A moment hierarchy for spins 1 on a 13-site fragment of the face-centred cubic lattice

All 13 sites have spin s = 1. H = Σ J Sᵢ·Sⱼ over 24 bonds:
J = 1 on 1–3, 1–5, 2–4, 2–6, 3–5, 3–7, 3–9, 3–11, 4–6, 4–8, 4–10, 4–13, 5–9, 5–11, 5–12, 6–10, 6–12, 6–13, 7–9, 8–10, 9–11, 9–12, 10–12, 10–13
It has 1,594,323 states and 8 site symmetries. Enclose its ground-state energy E₀.

Bounds are rounded outwards (lower ones down, upper ones up). Gaps and percentages come from the printed bounds.

Luttinger–Tisza. As a matrix, J + diag(μ) ⪰ 0 for μ = 1.72 on {1,2,7,8}, 1.59 on {3,4,5,6,9,10}, 2.41 on {11,13} and 3.43 on {12}. Then H + ½Σ μSᵢ² is a sum of squares, and E₀ ≥ −½Σ μ s(s+1) = −½(4×1.72×2 + 6×1.59×2 + 2×2.41×2 + 3.43×2) ≥ −24.670. With s² instead, unentangled states have ⟨H⟩ ≥ −12.335.

Or split H into solvable pieces and their symmetry images, and add up the minima. S(A) sums the spins on the sites A:
  S₁₂·S(5,6,9,10) ≥ −1×(4 + 1) = −5
  0.5 S(3,5,9,11)² ≥ 0; likewise S(4,6,10,13)²
  S₁·S(3,5) ≥ −1×(2 + 1) = −3; likewise S₂·S(4,6), S₇·S(3,9) and S₈·S(4,10)
Subtract the squares' s(s+1) terms, 4×2 = 8. So E₀ ≥ −5 − 4×3 − 8 = −25. Luttinger–Tisza's optimum would make S₁₂·S(5,6,9,10) ≈ −6.8, below its minimum.

Singlets on 2–6, 3–11, 4–13, 5–12, 7–9, 8–10 give E₀ ≤ −6×2 = −12.

Matrix-product states of spin 1 keeping 10, 30 and 100 multiplets (0.8 s) certify E₀ ≤ −17.941, −18.009 and −18.009. From below, minimize ⟨H⟩ over moments that obey ⟨O†O⟩ ≥ 0 for O in a growing span of operators, and two commutator conditions that any ground state meets. Quadratics are Sᵢ·Sⱼ, Sᵢ×Sⱼ and the symmetric traceless tensors SᵢᵃSⱼᵇ (also with i = j). Gaps are relative to the best trial energy, −18.009:
  the identity and the 13 spins, which is Luttinger–Tisza with the best μ (23 moments, <0.1 s): E₀ ≥ −24.586, gap 37%
  + quadratics on the 24 bonds (225 moments, <0.1 s): E₀ ≥ −18.914, gap 5.0%
  + quadratics on 46 pairs within distance 2 (474 moments, 0.2 s): E₀ ≥ −18.457, gap 2.5%
  + quadratics on all 78 pairs (632 moments, 0.4 s): E₀ ≥ −18.418, gap 2.3%
  + ⟨[H, Sᵢ·Sⱼ×Sₖ]⟩ = 0 (632 moments, 0.4 s): E₀ ≥ −18.388, gap 2.1%
  + ⟨[O†, [H, O]]⟩ ≥ 0 (632 moments, 2 s): E₀ ≥ −18.328, gap 1.8%
  + Sᵢ(Sⱼ·Sₖ) and Sᵢ·Sⱼ×Sₖ on connected sites (2689 moments, 11 s): E₀ ≥ −18.062, gap 0.29%
So −1.3894 ≤ E₀/13 ≤ −1.3853. Entanglement gains at least −12.335 + 18.009 = 5.674, and the enclosure's width, 0.053, is 0.93% of that.

The quadratics gain 6.168 in reaching −18.418. That bound falls to −19.028 (10% of the gain lost) without Sᵢ·Sⱼ, falls to −21.744 (54% of the gain lost) without Sᵢ×Sⱼ and falls to −18.425 (under 1% of the gain lost) without the tensors.

Uncertified mean ⟨Sᵢ·Sⱼ⟩ in the last relaxation (trial state in brackets), for 38 of the 78 pairs:
  distance 1: −1.247 (−1.255) on 4 pairs like 1–3, −1.406 (−1.411) on 4 pairs like 1–5, 0.665 (0.689) on 4 pairs like 3–5, −1.177 (−1.181) on 2 pairs like 3–11, 0.518 (0.555) on 2 pairs like 5–9, −1.139 (−1.148) on 4 pairs like 5–11, −1.059 (−1.064) on 4 pairs like 5–12
  distance 2: 0.541 (0.555) on 2 pairs like 1–7
  distance 3: −0.476 (−0.498) on 8 pairs like 1–6
  distance 4: 0.343 (0.365) on 4 pairs like 1–2
The pieces' gap of 39% arises as the trial state's unrounded correlations give S₁₂·S(5,6,9,10) ≈ −4.26 against −5, 0.5 S(3,5,9,11)² ≈ 2.5 against 0 and S₁·S(3,5) ≈ −2.67 against −3.

With ⟨H⟩ at most the trial energy, quadratics and commutators certify that in any ground state ⟨Sᵢ·Sⱼ⟩, averaged over the 4 pairs like 3–5, is in [−0.042, 0.805], which leaves its sign open. Likewise 0.3 ≤ S(S+1) ≤ 6.7, so the total spin is between 1 and 2.